Bounds on He₅H⁹⁺ (line, R = 1.25 bohr) carried over from other molecules

Two electrons move in the continuum around fixed nuclei: He(1), He(2), He(3), He(4), He(5) and H lie on a line in that order, with spacing R, where R = 1.25. In atomic units Ĥ = h₁ + h₂ + 1/r₁₂, with h = −∇²/2 − 2/r_He(1) − 2/r_He(2) − 2/r_He(3) − 2/r_He(4) − 2/r_He(5) − 1/r_H. Energies omit the nuclear repulsion, 2/1.25 + 4·4/1.25 + 2/2.5 + 3·4/2.5 + 2/3.75 + 2·4/3.75 + 2/5 + 4/5 + 2/6.25 ≈ 24.187. The point group is C∞v, of whose rotations about the z axis only multiples of 45° are used to sort the states. How well do certified results for other charges and sizes bound the energy E of its lowest singlet and triplet, with no new integral?

Bounds are rounded outwards (lower ones down, upper ones up), with L/κ and its weighted sum rounded down and the cost of missing charge up. Percentages come from the printed numbers.

Let another molecule have the certified lower bound L, and fit on some of these centres when enlarged κ times. Scaling gives κT − ΣZ/r + 1/r₁₂ ≥ L/κ with its charges Z, where T is the kinetic energy. From a library of solved molecules of comparable charge and size, a linear program picks some, with weights w that use no more repulsion than Ĥ has (Σw ≤ 1), and leave a share t = 1 − Σwκ ≥ 0 of T. If charges totalling z are missing once w is rounded down, they and tT are bounded like a hydrogenic atom, which costs z²/t for singlets and 5z²/(8t) for triplets. Then E is at least Σ wL/κ less that cost. Each row names a molecule, its charges and the centres that it is put on, and κ is the first two centres' distance here over that in the molecule (rounded up if irrational).

singlets of diatomics | L | κ | Z at He(1) | Z at He(2) | Z at He(3) | Z at He(4) | Z at He(5) | Z at H | L/κ | w
C₂¹⁰⁺ (6, 6) on He(1), He(2) | −44.857 | 1.25/1.25 = 1 | 6 | 6 | 0 | 0 | 0 | 0 | −44.857 | 1/6
C₂¹⁰⁺ (6, 6) on He(2), He(3) | −44.857 | 1.25/1.25 = 1 | 0 | 6 | 6 | 0 | 0 | 0 | −44.857 | 1/6
C₂¹⁰⁺ (6, 6) on He(4), He(5) | −44.857 | 1.25/1.25 = 1 | 0 | 0 | 0 | 6 | 6 | 0 | −44.857 | 0.25
C₂¹⁰⁺ (6, 6) on He(5), H | −44.857 | 1.25/1.25 = 1 | 0 | 0 | 0 | 0 | 6 | 6 | −44.857 | 1/12
F₂¹⁶⁺ (9, 9) on He(1), He(3) | −94.620 | 2.5/1.25 = 2 | 9 | 0 | 9 | 0 | 0 | 0 | −47.310 | 1/9
F₂¹⁶⁺ (9, 9) on He(4), H | −94.620 | 2.5/1.25 = 2 | 0 | 0 | 0 | 9 | 0 | 9 | −47.310 | 1/18
weighted sum |  | 1 | 2 | 2 | 2 | 2 | 2 | 1 | −37.7897 | 5/6

No charge is missing, so E ≥ −37.7897.

singlets of up to five centres | L | κ | Z at He(1) | Z at He(2) | Z at He(3) | Z at He(4) | Z at He(5) | Z at H | L/κ | w
Be₄¹⁴⁺ (4, 4, 4, 4) on He(1), He(2), He(4), He(5) | −35.017 | 1.25/0.8 = 1.5625 | 4 | 4 | 0 | 4 | 4 | 0 | −22.411 | 0.202
Be₄¹⁴⁺ (4, 4, 4, 4) on He(2), He(3), He(5), H | −35.017 | 1.25/0.8 = 1.5625 | 0 | 4 | 4 | 0 | 4 | 4 | −22.411 | 0.172
He₃H⁵⁺ (2, 2, 1, 2) on He(3), He(4), He(5), H | −6.536 | 1.25/2.5 = 0.5 | 0 | 0 | 2 | 2 | 1 | 2 | −13.072 | 0.054
He₃H⁵⁺ (2, 2, 1, 2) on He(4), He(3), He(2), He(1) | −6.536 | 1.25/2.5 = 0.5 | 2 | 1 | 2 | 2 | 0 | 0 | −13.072 | 0.189
He₄⁶⁺ (2, 2, 2, 2) on He(3), He(4), He(5), H | −8.660 | 1.25/2 = 0.625 | 0 | 0 | 2 | 2 | 2 | 2 | −13.856 | 0.04
LiHe₂H⁶⁺ (3, 1, 2, 2) on He(1), He(2), He(3), He(4) | −9.972 | 1.25/2 = 0.625 | 3 | 1 | 2 | 2 | 0 | 0 | −15.956 | 0.189
Be₄¹⁴⁺ (4, 4, 4, 4) on He(3), He(4), He(5), H | −41.178 | 1.25/0.8 = 1.5625 | 0 | 0 | 4 | 4 | 4 | 4 | −26.354 | 0.03
He₃H₂⁶⁺ (2, 1, 2, 1, 2) on He(1), He(2), He(3), He(4), He(5) | −8.472 | 1.25/1.5 = 5/6 | 2 | 1 | 2 | 1 | 2 | 0 | −10.167 | 0.121
weighted sum |  | 23921/24000 | 1.995 | 1.995 | 1.994 | 1.993 | 1.992 | 0.996 | −17.1490 | 0.997

With z = 0.005 + 0.005 + 0.006 + 0.007 + 0.008 + 0.004 and t = 79/24000, E ≥ −17.1490 − 0.3722 = −17.5212.

singlets of up to six centres | L | κ | Z at He(1) | Z at He(2) | Z at He(3) | Z at He(4) | Z at He(5) | Z at H | L/κ | w
He₅⁸⁺ (2, 2, 2, 2, 2) on He(1), He(2), He(3), He(4), He(5) | −13.269 | 1.25/1.25 = 1 | 2 | 2 | 2 | 2 | 2 | 0 | −13.269 | 0.5
He₆¹⁰⁺ (2, 2, 2, 2, 2, 2) on He(1), He(2), He(3), He(4), He(5), H | −14.572 | 1.25/1.25 = 1 | 2 | 2 | 2 | 2 | 2 | 2 | −14.572 | 0.5
weighted sum |  | 1 | 2 | 2 | 2 | 2 | 2 | 1 | −13.9205 | 1

No charge is missing, so E ≥ −13.9205. From above, the library's best singlet trial function for this shape, that of He₄H₂⁸⁺ (1, 2, 2, 2, 2, 1) on He(1), He(2), He(3), He(4), He(5), H, with κ = 1, has T ≤ 3.969, 1/r₁₂ ≤ 0.757 and Σ1/r ≥ 0.717 at He(1)/H, 1.452 at He(2)/He(5) and 2.641 at He(3)/He(4), so E ≤ 3.969 + (0.757 − 3·0.717 − 4·1.452 − 4·2.641) ≤ −13.797.

triplets of diatomics | L | κ | Z at He(1) | Z at He(2) | Z at He(3) | Z at He(4) | Z at He(5) | Z at H | L/κ | w
C₂¹⁰⁺ (6, 6) on He(1), He(2) | −44.837 | 1.25/1.25 = 1 | 6 | 6 | 0 | 0 | 0 | 0 | −44.837 | 1/6
C₂¹⁰⁺ (6, 6) on He(2), He(3) | −44.837 | 1.25/1.25 = 1 | 0 | 6 | 6 | 0 | 0 | 0 | −44.837 | 1/6
C₂¹⁰⁺ (6, 6) on He(4), He(5) | −44.837 | 1.25/1.25 = 1 | 0 | 0 | 0 | 6 | 6 | 0 | −44.837 | 0.25
C₂¹⁰⁺ (6, 6) on He(5), H | −44.837 | 1.25/1.25 = 1 | 0 | 0 | 0 | 0 | 6 | 6 | −44.837 | 1/12
F₂¹⁶⁺ (9, 9) on He(1), He(3) | −94.619 | 2.5/1.25 = 2 | 9 | 0 | 9 | 0 | 0 | 0 | −47.310 | 1/9
F₂¹⁶⁺ (9, 9) on He(4), H | −94.619 | 2.5/1.25 = 2 | 0 | 0 | 0 | 9 | 0 | 9 | −47.310 | 1/18
weighted sum |  | 1 | 2 | 2 | 2 | 2 | 2 | 1 | −37.7764 | 5/6

No charge is missing, so E ≥ −37.7764.

triplets of up to five centres | L | κ | Z at He(1) | Z at He(2) | Z at He(3) | Z at He(4) | Z at He(5) | Z at H | L/κ | w
Be₄¹⁴⁺ (4, 4, 4, 4) on He(1), He(2), He(4), He(5) | −35.015 | 1.25/0.8 = 1.5625 | 4 | 4 | 0 | 4 | 4 | 0 | −22.410 | 0.202
Be₄¹⁴⁺ (4, 4, 4, 4) on He(2), He(3), He(5), H | −35.015 | 1.25/0.8 = 1.5625 | 0 | 4 | 4 | 0 | 4 | 4 | −22.410 | 0.172
He₃H⁵⁺ (2, 2, 1, 2) on He(3), He(4), He(5), H | −6.503 | 1.25/2.5 = 0.5 | 0 | 0 | 2 | 2 | 1 | 2 | −13.006 | 0.054
He₃H⁵⁺ (2, 2, 1, 2) on He(4), He(3), He(2), He(1) | −6.503 | 1.25/2.5 = 0.5 | 2 | 1 | 2 | 2 | 0 | 0 | −13.006 | 0.189
He₄⁶⁺ (2, 2, 2, 2) on He(3), He(4), He(5), H | −8.578 | 1.25/2 = 0.625 | 0 | 0 | 2 | 2 | 2 | 2 | −13.725 | 0.04
LiHe₂H⁶⁺ (3, 1, 2, 2) on He(1), He(2), He(3), He(4) | −9.888 | 1.25/2 = 0.625 | 3 | 1 | 2 | 2 | 0 | 0 | −15.821 | 0.189
Be₄¹⁴⁺ (4, 4, 4, 4) on He(3), He(4), He(5), H | −39.963 | 1.25/0.8 = 1.5625 | 0 | 0 | 4 | 4 | 4 | 4 | −25.577 | 0.03
He₃H₂⁶⁺ (2, 1, 2, 1, 2) on He(1), He(2), He(3), He(4), He(5) | −8.359 | 1.25/1.5 = 5/6 | 2 | 1 | 2 | 1 | 2 | 0 | −10.031 | 0.121
weighted sum |  | 23921/24000 | 1.995 | 1.995 | 1.994 | 1.993 | 1.992 | 0.996 | −17.0621 | 0.997

With z = 0.005 + 0.005 + 0.006 + 0.007 + 0.008 + 0.004 and t = 79/24000, E ≥ −17.0621 − 0.2326 = −17.2947.

triplets of up to six centres | L | κ | Z at He(1) | Z at He(2) | Z at He(3) | Z at He(4) | Z at He(5) | Z at H | L/κ | w
He₅⁸⁺ (2, 2, 2, 2, 2) on He(1), He(2), He(3), He(4), He(5) | −13.024 | 1.25/1.25 = 1 | 2 | 2 | 2 | 2 | 2 | 0 | −13.024 | 0.5
He₆¹⁰⁺ (2, 2, 2, 2, 2, 2) on He(1), He(2), He(3), He(4), He(5), H | −14.403 | 1.25/1.25 = 1 | 2 | 2 | 2 | 2 | 2 | 2 | −14.403 | 0.5
weighted sum |  | 1 | 2 | 2 | 2 | 2 | 2 | 1 | −13.7135 | 1

No charge is missing, so E ≥ −13.7135. From above, the library's best triplet trial function for this shape, that of He₄H₂⁸⁺ (1, 2, 2, 2, 2, 1) on He(1), He(2), He(3), He(4), He(5), H, with κ = 1, has T ≤ 4.439, 1/r₁₂ ≤ 0.509 and Σ1/r ≥ 0.767 at He(1)/H, 1.676 at He(2)/He(5) and 2.376 at He(3)/He(4), so E ≤ 4.439 + (0.509 − 3·0.767 − 4·1.676 − 4·2.376) ≤ −13.561.

Solving this system directly shows the losses. In brackets is each bound's distance from the direct upper bound, relative to the ionization energy (the ion's ground energy, from a separate trial function, less this level's upper bound: −7.364 + 13.875 = 6.511 for ¹Σ⁺, −7.364 + 13.659 = 6.295 for ³Σ⁺):

spin | direct enclosure | direct, without electron repulsion | carried lower bounds | carried upper bound
singlet | [−13.88089, −13.87561] | −14.734 (13%) | −37.7897 (367%), −17.5212 (56%), −13.9205 (0.69%) | −13.797 (1.2%)
triplet | [−13.66327, −13.65981] | −14.167 (8.1%) | −37.7764 (383%), −17.2947 (58%), −13.7135 (0.85%) | −13.561 (1.6%)

The carried bounds alone put the triplet at least 0.0835 above the singlet.